A lower bound worked in full for H₂PCH⁺ with its H1–C–P–H2 dihedral at 90°, (3e, 3o)

The model geometry is planar Cs, with these bond lengths in Å: C–P 1.61; C–H1 1.08; P–H2 1.40; P–H3 1.41. Angles: H2–P–C 119°, H3–P–C 122°, H1–C–P 159°. Dihedral: H2–P–C–H1 180°. From there the two halves turn rigidly about C–P, until the dihedral H1–C–P–H2 is 90°. H is the Coulomb Hamiltonian of 3 electrons in the 3 natural orbitals of a doublet CASSCF/cc-pVDZ solution, with 10 inner orbitals kept full.

Orbitals (main atomic weights):
1: π(C–P); P 3p 54%, C 2p 40%
2: C 2p
3: π*(C–P); C 2p 51%, P 3p 44%

With E_pq = Σ_σ a†_pσ a_qσ, and leaving out the constant energy of the nuclei and inner orbitals, H = Σ h_pq E_pq + ½ Σ (pq|rs)(E_pq E_rs − δ_qr E_ps). The integrals below, rounded to whole millihartrees (mEh), define this finite model, whose lower bounds say nothing about the continuum. Those not related to them by permutation symmetry are zero.
h₁₁ = −1440, h₂₂ = −1432, h₃₃ = −1230, h₁₂ = −1, h₁₃ = 132
(11|11) = 409, (22|22) = 534, (33|33) = 430, (11|22) = 388, (11|33) = 407, (22|33) = 406
(12|12) = 18, (13|13) = 127, (23|23) = 17
(11|13) = −34, (12|23) = −15, (13|22) = −113, (13|33) = −55

Enclose its lowest doublet energy E by a trial state and a certificate short enough to check.

Energy bounds are rounded outwards (lower ones down, upper ones up), and floors on eigenvalues and the certificate's constant are rounded down. Gaps come from the printed energies.

The determinant Φ with occupations |210⟩ has E₀ = 2h₁₁ + h₂₂ + (11|11) + 2(11|22) − (12|12) = −3145. These orthogonal functions have its spin:
E₃₁²Φ/2, with coupling to Φ (13|13) = 127, lies −2h₁₁ + 2h₃₃ − (11|11) + (33|33) − 2(11|22) + 2(22|33) + (12|12) − (23|23) = 478 above it
E₃₂E₂₁Φ, with squared norm 2 and coupling to Φ h₁₃ + (11|13) + (12|23) + (13|22) = −30
On Φ and these, H − E₀ has the lower triangle [0; 127, 478; −30, −6, 377]. The coefficients 1, −0.25, 0.06 give E ≤ −3145 − 35.6878/1.0697 ≤ −3178.36. Full CI, which is numerically exact, gives E ≤ −3179.592, so the correlation energy E₀ − E is 34.592 mEh.

On 3 electrons, H is a sum over pairs of K = (h + h′)/2 + v, where h and h′ act on the pair's two electrons and v is their repulsion. A doublet has on average 1.5 singlet and 1.5 triplet pairs. Each costs at least K's lowest eigenvalue for its spin (the D condition). The normalized pair 11 has 2×(−1440)/2 + 409 = −1031.0, and 12 has (−1440 − 1432)/2 + 388 ± 18. Here are K's blocks, as rounded lower triangles, each with a floor on its eigenvalues that was proved by exact elimination.
Singlet 11, 12, 13, 22, 23, 33: [−1031.0; −0.7, −1030.0; 45.3, 0, −801.0; 18.0, −0.7, −21.2, −898.0; 0, −62.0, −0.5, 0, −908.0; 127.0, 0, 15.6, 17.0, 0, −800.0] ≥ −1092.3
Triplet 12, 13, 23: [−1066.0; 0, −1055.0; 32.0, −0.5, −942.0] ≥ −1073.8
So E ≥ −1.5×1092.3 − 1.5×1073.8 ≥ −3249.2, a gap of 201% of the correlation energy.

Holes give the Q condition. The full shell has the Fock elements F₁₁ = −1440 + 409 + 2×388 − 18 + 2×407 − 127 = 414, F₂₂ = −1432 + 534 + 2×388 − 18 + 2×406 − 17 = 655, F₃₃ = −1230 + 430 + 2×407 − 127 + 2×406 − 17 = 682, F₁₂ = −1 and F₁₃ = −168, and the energy tr(h + F) = −2351. Its 3 holes have −F for h and the same repulsion, and form 1.5 singlet and 1.5 triplet pairs.
Singlet 11, 12, 13, 22, 23, 33: [−5.0; 0.7, −128.5; 70.7, 0, −14.0; 18.0, 0.7, −21.2, −121.0; 0, −44.0, 0.5, 0, −245.5; 127.0, 0, 41.0, 17.0, 0, −252.0] ≥ −306.6
Triplet 12, 13, 23: [−164.5; 0, −268.0; 14.0, 0.5, −279.5] ≥ −281.2
So E ≥ −2351 − 1.5×306.6 − 1.5×281.2 = −3232.7, a gap of 154%.

Subtracting squares first does better. Let γ_pq = ⟨E_pq⟩ and Γ_pq,rs = Σ_στ ⟨a†_pσ a†_qτ a_sτ a_rσ⟩ = Γ_qp,sr = Γ_rs,pq in a real state, so that ⟨H⟩ = Σ h_pq γ_pq + ½ Σ (pr|qs) Γ_pq,rs. ‖B‖² is ⟨B†B⟩ summed over any spin components, P†_pq = a†_p↑a†_q↓ + a†_q↑a†_p↓ (one term if p = q), and σ_pq = a†_p σ a_q with Pauli's matrices.
s₁ = ‖P†₁₃ + 0.58P†₁₁ + 0.16P†₃₃ + 0.01P†₂₃‖² = 2.3622 − 1.3364γ₁₁ − 0.0001γ₂₂ − 1.0257γ₃₃ − 0.02γ₁₂ − 1.48γ₁₃ − 0.0032γ₂₃ + 0.1682Γ₁₁,₁₁ + Γ₁₃,₁₃ + Γ₁₃,₃₁ + 0.0001Γ₂₃,₂₃ + 0.0001Γ₂₃,₃₂ + 0.0128Γ₃₃,₃₃ + 1.16Γ₁₁,₁₃ + 0.0116Γ₁₁,₂₃ + 0.0928Γ₁₁,₃₃ + 0.02Γ₁₃,₂₃ + 0.02Γ₁₃,₃₂ + 0.32Γ₁₃,₃₃ + 0.0032Γ₂₃,₃₃
s₂ = ‖σ₁₃ − 0.25σ₃₁ + 0.13σ₂₂ − 0.07σ₁₁‖² = 0.2022γ₁₁ + 0.0507γ₂₂ + 3γ₃₃ − 0.42γ₁₃ − 0.0147Γ₁₁,₁₁ + 0.0182Γ₁₂,₁₂ + 0.0364Γ₁₂,₂₁ − 2.125Γ₁₃,₁₃ − 1.0625Γ₁₃,₃₁ − 0.0507Γ₂₂,₂₂ + 0.315Γ₁₁,₁₃ + 1.5Γ₁₁,₃₃ − 0.39Γ₁₂,₂₃ − 0.195Γ₁₂,₃₂
s₃ = ‖P†₂₂ + 0.3P†₁₁ + 0.08P†₃₃‖² = 1.0964 − 0.09γ₁₁ − γ₂₂ − 0.0064γ₃₃ + 0.045Γ₁₁,₁₁ + 0.5Γ₂₂,₂₂ + 0.0032Γ₃₃,₃₃ + 0.3Γ₁₁,₂₂ + 0.024Γ₁₁,₃₃ + 0.08Γ₂₂,₃₃
s₄ = ‖P†₁₁ − 0.62P†₁₃ + 0.26P†₃₃ − 0.1P†₂₃‖² = 1.8564 − 1.3844γ₁₁ − 0.01γ₂₂ − 0.462γ₃₃ − 0.124γ₁₂ + 1.5624γ₁₃ + 0.052γ₂₃ + 0.5Γ₁₁,₁₁ + 0.3844Γ₁₃,₁₃ + 0.3844Γ₁₃,₃₁ + 0.01Γ₂₃,₂₃ + 0.01Γ₂₃,₃₂ + 0.0338Γ₃₃,₃₃ − 1.24Γ₁₁,₁₃ − 0.2Γ₁₁,₂₃ + 0.26Γ₁₁,₃₃ + 0.124Γ₁₃,₂₃ + 0.124Γ₁₃,₃₂ − 0.3224Γ₁₃,₃₃ − 0.052Γ₂₃,₃₃

In ⟨H⟩ − 88.5s₁ − 74s₂ − 49s₃ − 2.9s₄, these coefficients change:
constant: −2.3622×88.5 − 1.0964×49 − 1.8564×2.9 ≥ −268.17
γ₁₁: −1440 + 1.3364×88.5 − 0.2022×74 + 0.09×49 + 1.3844×2.9 ≈ −1328.27
γ₂₂: −1432 + 0.0001×88.5 − 0.0507×74 + 49 + 0.01×2.9 ≈ −1386.71
γ₃₃: −1230 + 1.0257×88.5 − 3×74 + 0.0064×49 + 0.462×2.9 ≈ −1359.57
γ₁₂: −2 + 0.02×88.5 + 0.124×2.9 ≈ 0.13
γ₁₃: 264 + 1.48×88.5 + 0.42×74 − 1.5624×2.9 ≈ 421.53
γ₂₃: 0.0032×88.5 − 0.052×2.9 ≈ 0.13
Γ₁₁,₁₁: 204.5 − 0.1682×88.5 + 0.0147×74 − 0.045×49 − 0.5×2.9 ≈ 187.05
Γ₁₂,₁₂: 388 − 0.0182×74 ≈ 386.65
Γ₁₂,₂₁: 18 − 0.0364×74 ≈ 15.31
Γ₁₃,₁₃: 407 − 88.5 + 2.125×74 − 0.3844×2.9 ≈ 474.64
Γ₁₃,₃₁: 127 − 88.5 + 1.0625×74 − 0.3844×2.9 ≈ 116.01
Γ₂₂,₂₂: 267 + 0.0507×74 − 0.5×49 ≈ 246.25
Γ₂₃,₂₃: 406 − 0.0001×88.5 − 0.01×2.9 ≈ 405.96
Γ₂₃,₃₂: 17 − 0.0001×88.5 − 0.01×2.9 ≈ 16.96
Γ₃₃,₃₃: 215 − 0.0128×88.5 − 0.0032×49 − 0.0338×2.9 ≈ 213.61
Γ₁₁,₁₃: −68 − 1.16×88.5 − 0.315×74 + 1.24×2.9 ≈ −190.37
Γ₁₁,₂₂: 18 − 0.3×49 = 3.3
Γ₁₁,₂₃: −0.0116×88.5 + 0.2×2.9 ≈ −0.45
Γ₁₁,₃₃: 127 − 0.0928×88.5 − 1.5×74 − 0.024×49 − 0.26×2.9 ≈ 5.86
Γ₁₂,₂₃: −30 + 0.39×74 = −1.14
Γ₁₂,₃₂: −226 + 0.195×74 = −211.57
Γ₁₃,₂₃: −0.02×88.5 − 0.124×2.9 ≈ −2.13
Γ₁₃,₃₂: −0.02×88.5 − 0.124×2.9 ≈ −2.13
Γ₁₃,₃₃: −110 − 0.32×88.5 + 0.3224×2.9 ≈ −137.39
Γ₂₂,₃₃: 17 − 0.08×49 = 13.08
Γ₂₃,₃₃: −0.0032×88.5 + 0.052×2.9 ≈ −0.13
Sharing each, unrounded, among its equal moments gives new integrals, and a new K.
Singlet 11, 12, 13, 22, 23, 33: [−954.17; 0.05, −955.53; 14.42, 0.03, −753.27; 3.30, 0.05, −21.21, −894.21; −0.32, −0.97, −2.10, 0.05, −950.22; 5.86, 0, 51.89, 13.08, −0.05, −932.35] ≥ −955.71
Triplet 12, 13, 23: [−986.14; 0.03, −985.29; −0.17, 0.03, −984.14] ≥ −986.16
So E ≥ −268.17 − 1.5×955.71 − 1.5×986.16 ≥ −3180.98, a gap of 4.0%, and with the short trial state −3180.98 ≤ E ≤ −3178.36.

What each square buys, with the weights optimized afresh each time:
square | E ≥ with those up to it | E ≥ with all but it
s₁ | −3206.6 | −3228.5
s₂ | −3194.9 | −3203.1
s₃ | −3181.6 | −3194.7
s₄ | −3181.0 | −3181.6

A semidefinite program over all squares of aa, a†a† and a†a (DQG) certifies −3180.558 (a gap of 2.8%, in 0.01 s). Adding T1 and T2′, the sums of two squares of cubic operators whose three-electron terms cancel, gives −3179.593 (exact but for rounding).